E⊗e Jahn–Teller model with spin–orbit splitting: which of two sectors lies lower

A doublet (σz = ±1, σ₊ = σ₋† = |↑⟩⟨↓|) couples to the two circular components a and b of an untruncated vibration. In units of a's quantum,
H = a†a + b†b + 0.1σz + 1.5(aσ₊ + a†σ₋) + 1.5(b†σ₊ + bσ₋).
E₁ is the lowest energy among the states that H connects to |0,0,↓⟩ (no quanta in a, none in b), and E₂ the same for |0,0,↑⟩. Enclose E₂ − E₁.

Bounds are rounded outwards (lower ones down, upper ones up), and pivots are rounded down. Gaps come from the printed numbers.

First sector. aσ₊ annihilates |0,0,↓⟩, and b†σ₊ and a†σ₋ alternately generate |0,0,↓⟩, |0,1,↑⟩, |1,1,↓⟩, |1,2,↑⟩, |2,2,↓⟩, …. In this chain d(n) = ⟨n|H|n⟩ and β(n) = ⟨n−1|H|n⟩², counting sites from 0.
|j,j,↓⟩: d(2j) = j + j − 0.1 = 2j − 0.1, β(2j) = 2.25j.
|j,j+1,↑⟩: d(2j+1) = j + (j+1) + 0.1 = 2j + 1.1, β(2j+1) = 2.25(j+1).
Thus d = −0.1, 1.1, 1.9, 3.1, 3.9, 5.1, 5.9, 7.1, … and β = 0, 2.25, 2.25, 4.5, 4.5, 6.75, 6.75, 9, ….

Second sector. bσ₋ annihilates |0,0,↑⟩, and a†σ₋ and b†σ₊ alternately generate |0,0,↑⟩, |1,0,↓⟩, |1,1,↑⟩, |2,1,↓⟩, |2,2,↑⟩, ….
|j,j,↑⟩: d(2j) = j + j + 0.1 = 2j + 0.1, β(2j) = 2.25j.
|j+1,j,↓⟩: d(2j+1) = (j+1) + j − 0.1 = 2j + 0.9, β(2j+1) = 2.25(j+1).
Thus d = 0.1, 0.9, 2.1, 2.9, 4.1, 4.9, 6.1, 6.9, … and β = 0, 2.25, 2.25, 4.5, 4.5, 6.75, 6.75, 9, ….

In the first sector, ψ = (50, −47, 33, −20, 10, −5, 2, −1) has Σψ² = 6328 and Σdψ² = −250 + 2429.9 + 2069.1 + 1240 + 390 + 127.5 + 23.6 + 7.1 = 6037.2, and the links subtract 2(2350√2.25 + 1551√2.25 + 660√4.5 + 200√4.5 + 50√6.75 + 10√6.75 + 2√9) ≥ 15675.4, so ⟨H⟩ ≤ (6037.2 − 15675.4)/6328 ≤ −1.523. For any weight q > 0, a link can lower the energy by at most qψ(n)² + (β/q)ψ(n−1)², by a completed square. So H ≥ diag R, with R(n) = d(n) − q(n) − β(n+1)/q(n+1) and q(0) = 0. In the second sector, q(2j) = 1.5j and q(2j+1) = 1.5(j+1) give
R(2j) = 2j + 0.1 − 1.5j − 1.5 = 0.5j − 1.4,
R(2j+1) = 2j + 0.9 − 1.5(j+1) − 1.5 = 0.5j − 2.1.
Beyond site 7, R(n) ≥ R(9) = −0.1 ≥ x = −1.502, so there the pivots of H − x, eliminated inwards by p(n) = d(n) − x − β(n+1)/p(n+1), are at least q(n). From q(8) = 6, rounding down:
p(7): 8.402 − 9/6 → 6.902
p(6): 7.602 − 9/6.902 → 6.298
p(5): 6.402 − 6.75/6.298 → 5.33
p(4): 5.602 − 6.75/5.33 → 4.335
p(3): 4.402 − 4.5/4.335 → 3.363
p(2): 3.602 − 4.5/3.363 → 2.263
p(1): 2.402 − 2.25/2.263 → 1.407
p(0): 1.602 − 2.25/1.407 → 0.002
All are positive, so E₂ ≥ −1.502 > −1.523 ≥ E₁.

Conversely, for E₂, ψ = (47, −50, 33, −21, 10, −5, 2, −1) has Σψ² = 6369 and Σdψ² = 220.9 + 2250 + 2286.9 + 1278.9 + 410 + 122.5 + 24.4 + 6.9 = 6600.5, and the links subtract 2(2350√2.25 + 1650√2.25 + 693√4.5 + 210√4.5 + 50√6.75 + 10√6.75 + 2√9) ≥ 16154.8, so ⟨H⟩ ≤ (6600.5 − 16154.8)/6369 ≤ −1.5. For E₁, q(2j) = 1.5j and q(2j+1) = 1.5(j+1) give
R(2j) = 2j − 0.1 − 1.5j − 1.5 = 0.5j − 1.6,
R(2j+1) = 2j + 1.1 − 1.5(j+1) − 1.5 = 0.5j − 1.9.
Beyond site 7, R(n) ≥ R(9) = 0.1 ≥ x = −1.525, and from q(8) = 6:
p(7): 8.625 − 9/6 → 7.125
p(6): 7.425 − 9/7.125 → 6.161
p(5): 6.625 − 6.75/6.161 → 5.529
p(4): 5.425 − 6.75/5.529 → 4.204
p(3): 4.625 − 4.5/4.204 → 3.554
p(2): 3.425 − 4.5/3.554 → 2.158
p(1): 2.625 − 2.25/2.158 → 1.582
p(0): 1.425 − 2.25/1.582 → 0.002
Hence 0.021 ≤ E₂ − E₁ ≤ −1.5 + 1.525 = 0.025.

With more digits, and the two gaps' sum relative to the splitting of about 0.0231:
last site kept | E₁ | E₂ | both gaps/splitting | decided | time
1 | [−1.76, −1.11] | [−1.80, −1.05] | 61 | no | 8 ms
3 | [−1.556, −1.475] | [−1.540, −1.448] | 7.5 | no | 7 ms
5 | [−1.5252, −1.5206] | [−1.5024, −1.4972] | 0.42 | yes | 7 ms
7 | [−1.52361, −1.52347] | [−1.50050, −1.50034] | 0.013 | yes | 8 ms
10 | [−1.52356471, −1.52356447] | [−1.50044154, −1.50044128] | 2.2e-5 | yes | 7 ms
So 0.02312293 ≤ E₂ − E₁ ≤ 0.02312343 from the last row, against 0.2 without the coupling. The last row's upper states have ⟨a†a⟩ ≈ 0.272, ⟨b†b⟩ ≈ 0.691 and ⟨σz⟩ ≈ −0.162, against ⟨a†a⟩ ≈ 0.750, ⟨b†b⟩ ≈ 0.284 and ⟨σz⟩ ≈ 0.069 (uncertified).

With the couplings scaled by λ:
λ | E₂ − E₁
0.25 | [0.155, 0.156]
0.5 | [0.0902, 0.0903]
0.75 | [0.0474, 0.0475]
1 | [0.0231, 0.0232]
1.25 | [0.0104, 0.0105]
1.5 | [0.00450, 0.00451]
2 | [0.000970, 0.000971]